Pairing of 32 active spin-½ atoms in shells of a 2:1 prolate trap: quasi-spin bounds

Above five frozen levels, the model keeps four levels at ε = 0, 1, 2, 3 (in model units), with room for 6, 10, 10, 15 time-reversed pairs. Of the 32 spin-½ atoms, one in level 3 and one in level 4 stay unpaired (seniority 2), and their fixed energy 5 is left out. With p_j pairs in level j, and S₊ = Σ S_j₊ creating a pair in any state,
H = 2 p₂ + 4 p₃ + 6 p₄ − G S₊S₋, G = 0.08.
Bound the lowest energy E in this sector.

Bounds are rounded outwards (lower ones down, upper ones up), and the terms that go into them to the safe side. Gaps come from the printed numbers, unless stated otherwise.

Blocking leaves Ω = 6, 10, 9, 14 places for 15 pairs. The levels are quasi-spins 3, 5, 9/2, 7, with S_j₊S_j₋ = p_j(Ω_j − p_j + 1). The Fermi sea p = (6, 9, 0, 0) gives E ≤ 18 − 0.08·(6·1 + 9·2) = 16.08. The total quasi-spin is ≤ 39/2, so its Casimir gives S₊S₋ ≤ 15·25 = 375 and E ≥ 18 − 0.08·375 = −12. The state φ that attains 375 fills each level to 5/13, and has energy (5/13)·140 − 30 ≤ 23.85.

Schur complement. The state φ draws 15 of 39 places without replacement, so its energy variance is (15·24/38)·[688/39 − (140/39)²] ≤ 45.046. Orthogonal to φ the quasi-spin is ≤ 37/2, so S₊S₋ ≤ 14·24 and H ≥ 18 − 0.08·336 = −8.88. With φ's energy rounded down, the lower root of (23.846 − E)(−8.88 − E) = 45.046 gives E ≥ −10.21.

Two-level pieces. Write H as a sum of three pieces, each with one step of the spectrum and a share of G, so that E is at least the sum of their minima. With q pairs above level k, a piece is tridiagonal in q, for two quasi-spins that Perron–Frobenius makes maximal.
k | piece | quasi-spins | q | lowest ≥
1 | 2 q − 0.0096 S₊S₋ | 3, 33/2 | 9 to 15 | 15.709
2 | 2 q − 0.044 S₊S₋ | 8, 23/2 | 0 to 15 | −4.334
3 | 2 q − 0.0264 S₊S₋ | 25/2, 7 | 0 to 14 | −5.341
Piece 1 has diagonal (15.7824, 17.6, 19.456, 21.3504, 23.2832, 25.2544, 27.264) and off-diagonal −0.0096·(√1440, √2530, √3168, √3276, √2800, √1710). Shifted by −15.709, its pivots are 0.0734, 0.0830, 0.936, 5.33, 7.52, 9.51, 12 > 0.
Summing all three, E ≥ 6.03.

Cauchy–Schwarz. With weights w = 0.16, 0.35, 0.25, 0.24 of sum 1, S₊S₋ ≤ Σ S_j₊S_j₋/w_j, so H ≥ Σ f_j(p_j) with convex f_j:
f₁ = −(0.08/0.16) p(7 − p), increments −3.00, −2.00, −1.00, 0, 1.00, 2.00
f₂ = 2 p − (0.08/0.35) p(11 − p), increments −0.29, 0.17, 0.63, 1.09, …, 3.83
f₃ = 4 p − (0.08/0.25) p(10 − p), increments 1.12, 1.76, 2.40, 3.04, …, 6.24
f₄ = 6 p − (0.08/0.24) p(15 − p), increments 1.33, 2.00, 2.67, 3.33, …, 10.00
The 15 smallest increments end at 2.00 (next: 2.00) and give p = (6, 6, 2, 1), so E ≥ −3 + 5.142 + 2.88 + 1.333 ≥ 6.35.

Barta. No off-diagonal element of H is positive, so E is at least the least local energy Hψ/ψ of any ψ > 0. With the amplitude Π x_j^p_j on each placement of the 15 pairs, Hψ/ψ = Σ 2ε_j p_j − G[15 + (Σ p_j/x_j)(Σ (Ω_j − p_j) x_j)]. For x = 1, 0.736, 0.332, 0.235, the five lowest of the 559 fillings p and the highest are
(6, 9, 0, 0): 18 − 0.08·(15 + 18.229·7.014) ≥ 6.57
(6, 0, 9, 0): 36 − 0.08·(15 + 33.109·10.65) ≥ 6.59
(0, 0, 1, 14): 88 − 0.08·(15 + 62.587·16.016) ≥ 6.60
(0, 0, 9, 6): 72 − 0.08·(15 + 52.641·15.24) ≥ 6.62
(0, 0, 2, 13): 86 − 0.08·(15 + 61.344·15.919) ≥ 6.67
(0, 10, 0, 5): 50 − 0.08·(15 + 34.864·11.103) ≥ 17.83
So E ≥ 6.57.

The projected BCS state (S₁₊ + 0.51 S₂₊ + 0.22 S₃₊ + 0.12 S₄₊)¹⁵|blocked⟩/15! has a squared norm of about 0.0154, the t¹⁵ coefficient of (1 + t)⁶ (1 + 0.2601 t)¹⁰ (1 + 0.0484 t)⁹ (1 + 0.0144 t)¹⁴. It has ⟨p⟩ ≈ 5.27, 6.43, 2.14, 1.16 and, from unrounded values, Σ 2ε_j⟨p_j⟩ ≤ 28.3813 and ⟨S₊S₋⟩ ≥ 227.0317, so E ≤ 28.3813 − 0.08·227.0317 ≤ 10.219. Barta's least and greatest local energies Hψ/ψ for a converged ψ > 0 (559 components, 20 ms) give 10.188 ≤ E ≤ 10.189, with ⟨p⟩ ≈ 5.26, 6.38, 2.14, 1.21. That upper bound is a gain of 5.891 on the sea, of which this projected state misses 0.51%.

The column G = 0.08 gives the gap from each lower bound above to 10.189, as a share of that gain. The other two use their own gains, and retuned, unrounded bounds.
method | G = 0.02 | G = 0.08 | G = 0.32 | time
Casimir | 6605% | 377% | 40% | <1 ms
Schur | 7045% | 346% | 27% | <1 ms
two-level pieces | 228% | 71% | 2.2% | 40 ms
Cauchy–Schwarz | 480% | 65% | 18% | 50 ms
Barta | 563% | 61% | 2.2% | 50 ms